Weighted clusters for the spin-1 XY model with single-ion anisotropy on a six-coordinated tetragonal net, J = (1, 0.6, 0.5), Δ = 0, D = 4

Spins 1 sit on an infinite six-coordinated tetragonal net. Its 3D cell has four sites (A1 to A4), and A3(−1,0,1) is A3 shifted by (−1,0,1) cells. Each cell's twelve bonds form three symmetry classes:
class 1, J₁ = 1: A1–A3(−1,0,1), A1–A3(−1,0,−1), A2–A4(0,1,1), A2–A4(0,1,−1) (making chains)
class 2, J₂ = 0.6: A1–A2, A1–A4, A2–A3, A3–A4 (making squares)
class 3, J₃ = 0.5: A1–A1(0,0,1), A2–A2(0,0,1), A3–A3(0,0,1), A4–A4(0,0,1) (making chains)
H = Σ J (SˣᵢSˣⱼ + SʸᵢSʸⱼ + Δ SᶻᵢSᶻⱼ) + D Σ (Sᶻᵢ)² counts each bond once, with Δ = 0, D = 4 and ħ = 1. Bound the ground-state energy per site, e.

Bounds are rounded outwards (lower ones down, upper ones up), and the levels in the term-by-term sum down. Unless stated otherwise, gaps and percentages come from the printed numbers.

Let t₁, t₂, t₃ be the means of ⟨SˣSˣ + SʸSʸ⟩ over each class, z₁, z₂, z₃ those of ⟨SᶻSᶻ⟩ over each class and q that of ⟨(Sᶻ)²⟩ over the sites. Then e = t₁ + 0.6 t₂ + 0.5 t₃ + 4q. One bond splits by its total Sᶻ, with levels ±√2, 0, −1, 1, 0 in class 1; ±√0.72, 0, −0.6, 0.6, 0 in class 2; ±√0.5, 0, −0.5, 0.5, 0 in class 3. (Sᶻ)² is 0 or 1. Term by term, e ≥ −1.4143 − 0.8486 − 0.7072 = −2.9701.

Any state bounds e from above. These repeat a unit along the given cell vectors, perhaps with commuting or disjoint gates on top, so that interval arithmetic can evaluate them on the infinite lattice.
optimized unit | repeated by | e ≤
eight unentangled spins | (1,0,0) (0,1,0) (0,0,2) | −0.5761
two 8-site clusters | (1,0,0) (0,1,2) (0,0,4) | −0.6274
two 8-site clusters joined by four 3-site and two 2-site gates | (1,0,0) (0,1,0) (0,0,4) | −0.6487

For Anderson's cluster bound, spread one cell's total couplings, 4 for t₁, 2.4 for t₂, 2 for t₃, 0 for z₁, 0 for z₂, 0 for z₃ and 16 for q, over the matching terms in a cluster, to make an operator W. Averaged over its symmetry copies, ⟨W⟩ = 4e in the ground state, so e ≥ λ/4 for its lowest eigenvalue λ. The weights can be tuned, and other terms added with weights that cancel over equivalent places, since neither changes that average. These are four of 18 clusters tried with tuned weights, each the best trade-off of bound and simplicity in its size range, except II, picked as a weaker contrast:
I, A1 with its six neighbours: A1, A1(0,0,1), A1(0,0,−1), A3(−1,0,1), A3(−1,0,−1), A2, A4
II, a square with three of its 16 neighbours: A1, A2, A2(0,0,1), A1(0,0,1), A1(0,0,−1), A2(0,0,−1), A3(−1,0,0)
III, A1 with its six neighbours and one further site: A1, A1(0,0,1), A1(0,0,−1), A3(−1,0,0), A3(−1,0,1), A3(−1,0,−1), A2, A4
IV, A1 with its six neighbours and two further sites: A1, A1(0,0,1), A1(0,0,−1), A3(−1,0,1), A3(−1,0,−1), A2, A4, A1(0,0,2), A1(0,0,−2)

The table has certified lower bounds on e, with the number of free weights in brackets. The gap is from a row's best bound to the best trial state's energy, relative to 3.3154, that state's depth below the infinite-temperature energy 8/3.
cluster | sites | bonds by class | equal weights | tuned weights | added pair terms | added three-site terms | gap | seconds
I | 7 | 2+2+2 | −1.1002 | −0.8324 (3) | −0.8322 (6) | −0.8321 (13) | 5.5% | 2
II | 7 | 2+3+4 | −1.0293 | −0.9125 (8) | −0.9008 (16) | −0.8997 (61) | 7.6% | 3
III | 8 | 4+2+4 | −0.9690 | −0.8164 (8) | −0.8108 (16) | not run | 4.9% | 3
IV | 9 | 4+2+4 | −0.9971 | −0.8000 (8) | −0.7928 (16) | not run | 4.3% | 8
On IV, tuned weights close 57% of the gap from −0.9971 and added pair terms 2.1%.

Number the sites of IV from 1 to 9. Each row's terms share its weight evenly.
for | terms | equal weight | mean in a ground state of that W | tuned weight
t₁ | 1–4, 1–5 | 2 | −0.855 | 3.2
t₁ | 4–8, 5–9 | 2 | −0.912 | 0.8
t₂ | 1–6, 1–7 | 2.4 | −0.900 | 2.4
t₃ | 1–2, 1–3 | 1 | −0.650 | 2
t₃ | 2–8, 3–9 | 1 | −0.675 | 0
z₁ | 1–4, 1–5 | 0 | −0.061 | 0.9
z₁ | 4–8, 5–9 | 0 | −0.094 | −0.9
z₂ | 1–6, 1–7 | 0 | −0.080 | 0
z₃ | 1–2, 1–3 | 0 | −0.027 | 0
z₃ | 2–8, 3–9 | 0 | −0.041 | 0
q | 1 | 16/9 | 0.358 | 8.9
q | 2, 3 | 32/9 | 0.112 | 1.5
q | 4, 5 | 32/9 | 0.225 | 3.5
q | 6, 7 | 32/9 | 0.163 | 1.8
q | 8, 9 | 32/9 | 0.173 | 0.3
Equal weights let q be 0.112 on site 2 but 0.358 on the equivalent site 1. Tuning gives these two terms the weights 0.75 and 8.9, and both means become 0.234 in a mixture of the tuned W's lowest states. For total Sᶻ = 0, 1, 2, 3, 4, W's lowest levels are −3.1999, −3.1127, −2.8909, −2.4858, −1.7700, and no other sector goes below the least of them. With these rounded weights, interval Cholesky factorization proves W ≥ −3.2000, so e ≥ −0.8000.

That optimum still tells apart operators that the lattice makes equivalent. Added terms equalize the sets (a), (b) and (c) in turn, each the best of up to four tried, using six of the eight further free weights.
set | added terms | mean just before its turn | weight
(a) | SˣSˣ + SʸSʸ on 1–8, 1–9 | 0.699 | −0.89
(a) | SˣSˣ + SʸSʸ on 2–3 | 0.818 | 0.4
(a) | SˣSˣ + SʸSʸ on 4–5 | 0.775 | 0.49
(b) | Sᶻ₁Sᶻ₈, Sᶻ₁Sᶻ₉ | −0.009 | −1.26
(b) | Sᶻ₂Sᶻ₃ | −0.005 | 0.67
(b) | Sᶻ₄Sᶻ₅ | −0.008 | 0.59
(c) | (Sᶻ₁)²(Sᶻ₈)², (Sᶻ₁)²(Sᶻ₉)² | 0.058 | 0.83
(c) | (Sᶻ₂)²(Sᶻ₃)² | 0.049 | −0.43
(c) | (Sᶻ₄)²(Sᶻ₅)² | 0.055 | −0.4
The 15 earlier weights are now 3.96, 0.04, 2.4, 2.09, −0.09, −0.79, 0.79, 0, −0.17, 0.17, 10.32, 0.84, 2.57, 1.91, 0.36. With this rounding, W ≥ −3.1721, so e ≥ −0.7931, a gain of 0.0069. With unrounded weights, the three steps bring 86%, 5% and 9% of the gain. The table's −0.7928 comes from a separate certificate, with all 16 free weights tuned to seven decimals.

The best lower bound is the table's entry for IV with added pair terms, whose certificate isn't printed. So −0.7928 ≤ e ≤ −0.6487, which is 0.0726 to 0.2167 below the unentangled state's −0.5761.
uncertified mean | optimum of cluster IV | best trial state | difference × coefficient in e
t₁ | −0.8458 | −0.8329 | 0.0129
t₂ | −0.8129 | −0.7340 | 0.0473
t₃ | −0.7958 | −0.7617 | 0.0171
z₁ | −0.0466 | −0.0343 | 0.0000
z₂ | −0.0322 | −0.0072 | 0.0000
z₃ | −0.0289 | −0.0125 | 0.0000
q | 0.2347 | 0.2514 | 0.0668
The last column adds up to 0.1441, which is cluster IV's gap.

Retuning cluster I, without added terms, at other values of D gives these bounds, beside some of its uncertified means:
D | e ≥ | q
1 | −1.8199 | 0.42
2 | −1.4278 | 0.36
3 | −1.0978 | 0.30
5 | −0.6318 | 0.17
6 | −0.4885 | 0.12
8 | −0.3193 | 0.06
Used as a trial state at another D, the original ground state has energy e + (q)(D − 4), which can't be below that row's bound. Since e ≤ −0.6487, D = 8 gives q ≥ (−0.3193 + 0.6487)/4 ≥ 0.082 and D = 2 gives q ≤ (−1.4278 + 0.6487)/(−2) ≤ 0.390.